Bosons at fillings 1, 3/2 and 6 of graphene's N = 1 Landau level, with dipolar repulsion

Spinless bosons on the infinite plane are confined to graphene's N = 1 Landau level, with ν particles per flux quantum. Lengths are in magnetic lengths. Parallel dipoles stand side by side in a frozen Gaussian transverse state with oscillator length 0.2. The net contact term is tuned to zero, and the rest falls as 1/r³. The pair potential is v(r) = (4/√π) ∫₀^∞ s² exp(−s²r²) ds/(1 + 0.08s²)^(3/2). The level's form factor is F = 1 − (1/4)x, with x = k². We bound ε, the least interaction energy per particle less the uniform mean field, in this projected model.

Bounds are rounded outwards: lower ones and their terms down, and upper ones (the trial states' energies) up. Gaps and percentages come from the printed numbers.

The guiding centres Rⱼ have a structure factor s = ⟨|Σⱼ exp(ik·Rⱼ)|²⟩/N ≥ 0, averaged over angles and without the mean density's peak. Write x = k² and [f] = ∫s f exp(−x/2) dx. A particle has on average aₘ = 2ν − 2(−1)ᵐ + [Lₘ] ≥ 0 partners of relative angular momentum m, with Laguerre's Lₘ(x). The statistics make aₘ = 0 for odd m. With U = (1 − (1/4)x)² v̂/(4π), ε = ε₀ + [U]/2, where ε₀ = −½∫U exp(−x/2) dx = −0.7836, rounded down. Since s ≥ 0, any W ≤ U has [W] ≤ [U]. A certificate is a W whose moment the constraints bound from below. Interval arithmetic proves each inequality for all x > 0.

ν = 1.
W = −0.0345L₁ − 0.0348L₃ + 0.0104L₅ + 0.0071L₆ + 0.0032L₇ = −0.0486 + 0.0219x + 0.1733x²/2 − 0.3232x³/6 + 0.2705x⁴/24 − 0.1202x⁵/120 + 0.0295x⁶/720 − 0.0032x⁷/5040 ≤ U

x | 0.5 | 1 | 2 | 3.7 | 7 | 11.5 | 19
U | 1.285 | 0.881 | 0.356 | 0.007 | 0.611 | 3.279 | 10.87
W | −0.022 | 0.016 | 0.062 | 0.007 | 0.398 | 3.277 | 10.81

So [W] = 0.1256 + 0.0972ν + 0.0071a₆, and ε ≥ −0.7836 + 0.1114 = −0.6722.

ν = 3/2.
W = −0.0337L₁ − 0.0345L₃ + 0.0099L₅ + 0.0066L₆ + 0.0028L₇ = −0.0489 + 0.0285x + 0.1533x²/2 − 0.2945x³/6 + 0.2465x⁴/24 − 0.1083x⁵/120 + 0.0262x⁶/720 − 0.0028x⁷/5040 ≤ U

x | 0.5 | 1 | 2 | 3.7 | 7 | 11.8 | 19.2
U | 1.285 | 0.881 | 0.356 | 0.007 | 0.611 | 3.516 | 11.11
W | −0.021 | 0.017 | 0.060 | 0.007 | 0.386 | 3.510 | 10.90

So [W] = 0.1242 + 0.0978ν + 0.0066a₆, and ε ≥ −0.7836 + 0.1354 = −0.6482.

ν = 6.
W = −0.023L₁ − 0.028L₃ + 0.006L₅ = −0.045 + 0.077x − 0.024x²/2 − 0.032x³/6 + 0.03x⁴/24 − 0.006x⁵/120 ≤ U

x | 0.5 | 1 | 2 | 3.9 | 7 | 10 | 13.6
U | 1.285 | 0.881 | 0.356 | 0.001 | 0.611 | 2.198 | 5.066
W | −0.010 | 0.016 | 0.037 | 0.0005 | 0.238 | 1.692 | 4.867

So [W] = 0.09 + 0.09ν, and ε ≥ −0.7836 + 0.3150 = −0.4686.

From above, a condensate with one vortex in each cell of area 2π has ε = νΣU(G²) exp(−G²/2), over nonzero reciprocal vectors. The triangular lattice's first shells, of six each, have G² = 4π/√3 times 1, 3 and 4, where U = 0.7125, 14.40 and 25.08. The table sums all shells, unrounded, and its rectangular lattice is the best of 93 shapes tried.

State | ν = 1 | ν = 3/2 | ν = 6
triangular vortex lattice | 0.116 | 0.173 | 0.692
square vortex lattice | 0.095 | 0.142 | 0.566
rectangular vortex lattice, sides 1 : √3 | 0.054 | 0.081 | 0.321

Optimized lower bounds follow, first from the pair constraints up to a given m, and last with one group of them left out.

Constraints | ν = 1 | ν = 3/2 | ν = 6 | Time
s ≥ 0 alone | −0.784 | −0.784 | −0.784 | –
m ≤ 1 | −0.784 | −0.784 | −0.784 | 0.01 s
m ≤ 3 | −0.784 | −0.784 | −0.784 | 0.02 s
m ≤ 5 | −0.690 | −0.667 | −0.456 | 0.02 s
m ≤ 7 | −0.672 | −0.648 | −0.425 | 0.03 s
m ≤ 11 | −0.670 | −0.647 | −0.422 | 0.04 s
m ≤ 15 | −0.669 | −0.646 | −0.422 | 0.05 s
m ≤ 19 | −0.669 | −0.646 | −0.421 | 0.07 s
m ≤ 19 without the statistics' zeros | −0.784 | −0.784 | −0.784 | –
m ≤ 19 without aₘ ≥ 0 | −0.688 | −0.664 | −0.449 | –

With gaps relative to |ε₀|:
At ν = 1, −0.669 ≤ ε ≤ 0.054 (92%).
At ν = 3/2, −0.646 ≤ ε ≤ 0.081 (93%).
At ν = 6, −0.421 ≤ ε ≤ 0.321 (95%).

The first amplitudes at the relaxations' optima are uncertified, and 0 means under 0.0005.

m | 0 | 2 | 4 | 6
pseudopotential Vₘ | 1.06 | 0.241 | 0.0273 | 0.0117
ν = 1: aₘ with pair constraints | 1.30 | 3.44 | 8.87 | 0
in the best trial state | 2.68 | 3.54 | 7.02 | 0.62
ν = 3/2: aₘ with pair constraints | 2.62 | 5.31 | 12.42 | 0
in the best trial state | 4.02 | 5.31 | 10.53 | 0.93
ν = 6: aₘ with pair constraints | 14.56 | 21.60 | 44.49 | 0
in the best trial state | 16.07 | 21.24 | 42.11 | 3.71